Seven quantum particles joined as a network of 13 bonds: bounds from springs

Seven distinguishable particles of mass 1 move in the two-dimensional continuum at zero total momentum. They are bonded along 12, 13, 15, 16, 25, 26, 27, 34, 35, 36, 45, 46, 56, and H = Σpᵢ²/2mᵢ + Σ_bonds v(r), with ħ = 1. Bound the ground-state energy E for v = √r and v = r⁶.

Bounds are rounded outwards (lower ones down, upper ones up), and the constants in their formulas in the safe direction. Percentages come from the printed numbers.

If the kinetic energy is at least Σap², with each p conjugate to its bond, then E is at least the sum of the lowest levels e(a) of ap² + v. The naive split divides each particle's 1/2m equally among its bonds. Any springs kr²/2 on the bonds give a split that wastes nothing: if their ground state has ⟨r²⟩ = D on a bond, then a = kD²/2 and p = Σₗ⟨rₗ·r⟩pₗ/⟨r²⟩ (optimized Hall–Post). In the tables D, a and e are rounded down in turn, and sums count each bond of a row. For k = 1 the normal modes' z = ω² solve (z − 6)(z⁵ − 20z⁴ + 151z³ − 526z² + 809z − 392) = 0, and are 0.859, 3.04, 4.40, 5.53, 6, 6.17, so Σω = ΣD ≈ 12.05.
bonds | naive a | D | a
12 | 1/8 + 1/8 = 1/4 | 0.93199 | 0.43430
13 | 1/8 + 1/8 = 1/4 | 0.91509 | 0.41869
15, 16 | 1/8 + 1/10 = 9/40 | 0.86424 | 0.37345
25, 26 | 1/8 + 1/10 = 9/40 | 0.90509 | 0.40959
27 | 1/8 + 1/2 = 5/8 | 1.30264 | 0.84843
34 | 1/8 + 1/6 = 7/24 | 0.95787 | 0.45875
35, 36 | 1/8 + 1/10 = 9/40 | 0.86376 | 0.37304
45, 46 | 1/6 + 1/10 = 4/15 | 0.93144 | 0.43379
56 | 1/10 + 1/10 = 1/5 | 0.81649 | 0.33332

For v = √r, scaling gives e(a) ≥ 1.51575 a^(1/5). The best springs obey k ∝ 1/D^(3/4), solved by iteration (0.06 s) and rounded.
bond | naive e | e at k = 1 | tuned k | D | a | e
12 | 1.148 | 1.28287 | 0.89 | 0.98395 | 0.43083 | 1.28082
13 | 1.148 | 1.27352 | 0.91 | 0.95274 | 0.41300 | 1.27004
15 (×2) | 1.124 | 1.24472 | 0.95 | 0.89316 | 0.37892 | 1.24835
25 (×2) | 1.124 | 1.26793 | 0.91 | 0.95105 | 0.41154 | 1.26914
27 | 1.379 | 1.46673 | 0.6 | 1.65524 | 0.82194 | 1.45745
34 | 1.184 | 1.29700 | 0.87 | 1.01354 | 0.44685 | 1.29020
35 (×2) | 1.124 | 1.24445 | 0.95 | 0.89403 | 0.37966 | 1.24883
45 (×2) | 1.163 | 1.28257 | 0.89 | 0.98017 | 0.42752 | 1.27884
56 | 1.098 | 1.21674 | 1 | 0.83770 | 0.35087 | 1.22929
Summing over bonds gives E ≥ 15.027 (naive), 16.61620 (k = 1) and 16.61812 (tuned k). Parabolas α + 0.408 kr²/2 that touch v lie above it, so envelope theory gives Σα + Σω ≤ 10.849 + 11.327 × √0.408, and E ≤ 18.085. A Gaussian with variances sD has ⟨H⟩ ≤ 2.8317/s + 13.940 s^(1/4), so E ≤ 16.717 at s = 0.847. Write it as exp(−ρ²/4s). Any function of this hyperradius ρ sees at most −0.94390∇² + 7.6093 √ρ in 12 dimensions, the operator that reproduces those terms, so E ≤ 16.694.
Thus 16.61812 ≤ E ≤ 16.694. Relative to the best upper bound, the three splits fall short by 10%, 0.47% and 0.45%, and the envelope misses by 8.3%. Tuning the springs closes 2% of the gap left at k = 1.

For v = r⁶, scaling gives e(a) ≥ 2.60938 a^(3/4). The best springs obey k ∝ D², solved by iteration (0.06 s) and rounded.
bond | naive e | e at k = 1 | tuned k | D | a | e
12 | 0.922 | 1.3959 | 0.71 | 1.11541 | 0.44166 | 1.4136
13 | 0.922 | 1.3581 | 0.7 | 1.10974 | 0.43103 | 1.3880
15 (×2) | 0.852 | 1.2465 | 0.65 | 1.06205 | 0.36658 | 1.2293
25 (×2) | 0.852 | 1.3359 | 0.68 | 1.09464 | 0.40740 | 1.3306
27 | 1.834 | 2.3067 | 1 | 1.32028 | 0.87156 | 2.3537
34 | 1.035 | 1.4545 | 0.74 | 1.13726 | 0.47854 | 1.5013
35 (×2) | 0.852 | 1.2455 | 0.64 | 1.06150 | 0.36057 | 1.2141
45 (×2) | 0.968 | 1.3947 | 0.71 | 1.11770 | 0.44348 | 1.4180
56 | 0.780 | 1.1446 | 0.59 | 1.01797 | 0.30569 | 1.0727
Summing over bonds gives E ≥ 12.541 (naive), 18.1050 (k = 1) and 18.1133 (tuned k). Parabolas α + 3.24 kr²/2 that touch v lie below it, so envelope theory gives Σα + Σω ≥ −6.083 + 10.146 × √3.24, and E ≥ 12.179. A Gaussian with variances sD has ⟨H⟩ ≤ 2.5367/s + 853.72 s³, so E ≤ 19.066 at s = 0.177. Functions of its hyperradius see at most −0.84557∇² + 0.31761 ρ⁶ in 12 dimensions, so E ≤ 18.745.
Thus 18.1133 ≤ E ≤ 18.745. Relative to the best upper bound, the three splits fall short by 33%, 3.4% and 3.4%, and the envelope misses by 35%. Tuning the springs closes 1% of the gap left at k = 1.